Weighted clusters for a compass-type model on the honeycomb lattice with centred hexagons, K = (−1, −1)

Spins 1/2 with Pauli matrices σ = (X, Y, Z) sit on the infinite honeycomb lattice with centred hexagons. Its 2D cell has three sites (A1, A2, B), and A2(0,1) is A2 shifted by (0,1) cells. Each cell's nine bonds form two classes of equivalent bonds:
class 1, K₁ = −1: x-bonds A1–A2, A1–A2(0,1), A1–A2(−1,1) (making a connected net)
class 2, K₂ = −1: y-bonds A1–B, A1–B(−1,0), A1–B(−1,1); z-bonds A2–B, A2–B(−1,0), A2–B(0,−1) (spokes, making a connected net)
At these couplings classes 1 and 2 are also equivalent to each other, but only symmetries that keep each class are used.
H = Σ K σᵞᵢσᵞⱼ counts each bond once. Here γ is the bond's own axis. Bound the ground-state energy per site, e.

Bounds are rounded outwards (lower ones down, upper ones up), and a tiny safety margin can shift even round values. Gaps and percentages come from the printed numbers.

Let k₁, k₂ be the means of ⟨σᵞσᵞ⟩ over each class. Then e = −k₁ − 2k₂. A symmetry that permutes the bonds' axes permutes X, Y and Z with them, by a rotation that includes time reversal if the permutation is odd. A site's half of its bonds splits by axis into anticommuting sums, with norms (1.5, 1.5) at A1 and (1.5, 1.5) at B. Their squares add, so e ≥ −(2/3)√(1.5² + 1.5²) − (1/3)√(1.5² + 1.5²) ≥ −2.1214.

Any state bounds e from above. These repeat a unit along the given cell vectors, perhaps with commuting or disjoint gates on top, so that interval arithmetic can evaluate them on the infinite lattice.
optimized unit | repeated by | e ≤
three unentangled spins | (1,0) (0,1) | −1.5 + 10⁻⁶
three spins with 9 commuting gates exp(−iθSᶻSᶻ), one a bond, in local axes | (1,0) (0,1) | −1.5618
one 16-site and one 8-site cluster | (2,0) (2,−4) | −1.5461
one 15-site cluster joined by three 4-site and one 3-site gate | (2,−3) (1,1) | −1.5627

For Anderson's cluster bound, spread one cell's total couplings, −3 for k₁ and −6 for k₂, over the matching terms in a cluster, to make an operator W. Averaged over its symmetry copies, ⟨W⟩ = 3e in the ground state, so e ≥ λ/3 for its lowest eigenvalue λ. The weights can be tuned, and other terms added with weights that cancel over equivalent places, since neither changes that average. These are six of 50 clusters tried with tuned weights, each the best trade-off of bound and simplicity in its size range, except III, picked as a weaker contrast:
I, a class-1 bond with two of its eight neighbours: A1, A2, B, B(−1,0)
II, A1 with its six neighbours: A1, A2, A2(0,1), A2(−1,1), B, B(−1,0), B(−1,1)
III, A1 with three of its six neighbours and three further sites: A1, A2, A2(0,1), A2(−1,1), B(0,1), B(0,−1), B(−2,1)
IV, B with its six neighbours and two further sites: B, A1, A2(1,0), A1(1,0), A1(1,−1), A2, A2(0,1), B(−1,0), B(−1,1)
V, A1 with its six neighbours and four further sites: A1, A2, B(−1,1), B, B(−1,0), A2(0,1), A2(−1,1), A1(0,−1), A1(1,−1), A1(1,0), A1(−1,0)
VI, A1 with its six neighbours and six further sites: A1, A2, B(−1,1), B, B(−1,0), A2(0,1), A2(−1,1), A1(0,−1), A1(1,−1), A1(1,0), A1(−1,0), A2(1,0), A2(−1,0)

The table has certified lower bounds on e, with the number of free weights in brackets. The gap is from a row's best bound to the best trial state's energy, relative to that energy's magnitude, 1.5627.
cluster | sites | bonds by class | equal weights | tuned weights | added pair terms | added four-site terms | gap | seconds
I | 4 | 1+4 | −1.7321 | none free | none free | none free | 11% | <0.1
II | 7 | 3+9 | −1.7609 | −1.6567 (1) | −1.6567 (5) | −1.6556 (11) | 5.9% | 0.2
III | 7 | 3+3 | −2.2361 | none free | −2.2361 (2) | none free | 43% | 0.1
IV | 9 | 6+10 | −1.6933 | −1.6411 (7) | −1.6372 (45) | not run | 4.8% | 1
V | 11 | 7+13 | −1.6729 | −1.6297 (9) | −1.6194 (67) | not run | 3.6% | 13
VI | 13 | 11+15 | −1.6601 | −1.6157 (12) | not run | not run | 3.4% | 13
On VI, tuned weights close 46% of the gap from −1.6601. The 4 sites of I beat the 7 of III by 0.504.

Number the sites of VI from 1 to 13. Each row's terms share its weight evenly.
for | terms | equal weight | mean in a ground state of that W | tuned weight
k₁ | 1–2 | −3/11 | 0.526 | −0.7
k₁ | 1–6, 1–7 | −6/11 | 0.419 | −1
k₁ | 2–8, 2–9 | −6/11 | 0.648 | −0.5
k₁ | 6–10, 7–11 | −6/11 | 0.504 | −0.4
k₁ | 8–13, 9–12 | −6/11 | 0.734 | −0.2
k₁ | 10–12, 11–13 | −6/11 | 0.718 | −0.2
k₂ | 1–3 | −0.4 | 0.412 | −0.4
k₂ | 1–4, 1–5 | −0.8 | 0.493 | −1.3
k₂ | 2–4, 2–5 | −0.8 | 0.539 | −1.2
k₂ | 3–6, 3–7 | −0.8 | 0.756 | −0.4
k₂ | 4–6, 5–7 | −0.8 | 0.638 | −0.9
k₂ | 4–9, 5–8 | −0.8 | 0.429 | −0.7
k₂ | 4–10, 5–11 | −0.8 | 0.453 | −0.6
k₂ | 4–12, 5–13 | −0.8 | 0.470 | −0.5
Equal weights let k₂ be 0.412 on 1–3 but 0.756 on the equivalent 3–6. Tuning gives these two terms the weights −0.40 and −0.20, and both means become 0.524 in a mixture of the tuned W's lowest states. With these rounded weights, interval Cholesky factorization proves W ≥ −4.8475, so e ≥ −1.6159. The table's −1.6157 comes from a separate certificate, with the weights tuned to seven decimals.

The best lower bound is the table's entry for VI with tuned weights, whose certificate isn't printed. So −1.6157 ≤ e ≤ −1.5627, which is 0.0627 to 0.1157 below the unentangled state's −1.5. Diagonalizing 12 sites with periods (2,−2) (1,1) gives an uncertified −1.6160, which the lower bound rules out for the infinite lattice.
uncertified mean | optimum of cluster VI | best trial state | difference × coefficient in e
k₁ | 0.5672 | 0.5217 | 0.0455
k₂ | 0.5242 | 0.5205 | 0.0074
The last column adds up to 0.0529, which differs from cluster VI's gap of 0.0530 owing to rounding.

Retuning cluster V, without added terms, at other values of K₂ gives these bounds, beside its uncertified means:
K₂ | e ≥ | k₁ | k₂
−1.75 | −2.5719 | 0.21 | 0.67
−1.5 | −2.2389 | 0.27 | 0.66
−1.25 | −1.9194 | 0.38 | 0.62
−0.75 | −1.3842 | 0.71 | 0.45
−0.5 | −1.1855 | 0.84 | 0.34
0 | −1.0001 | 1.00 | 0.00
Used as a trial state at another K₂, the original ground state has energy e + (2k₂)(K₂ + 1), which can't be below that row's bound. Since e ≤ −1.5627, K₂ = −0.5 gives k₂ ≥ (−1.1855 + 1.5627)/1 ≥ 0.377 and K₂ = −1.75 gives k₂ ≤ (−2.5719 + 1.5627)/(−1.5) ≤ 0.673.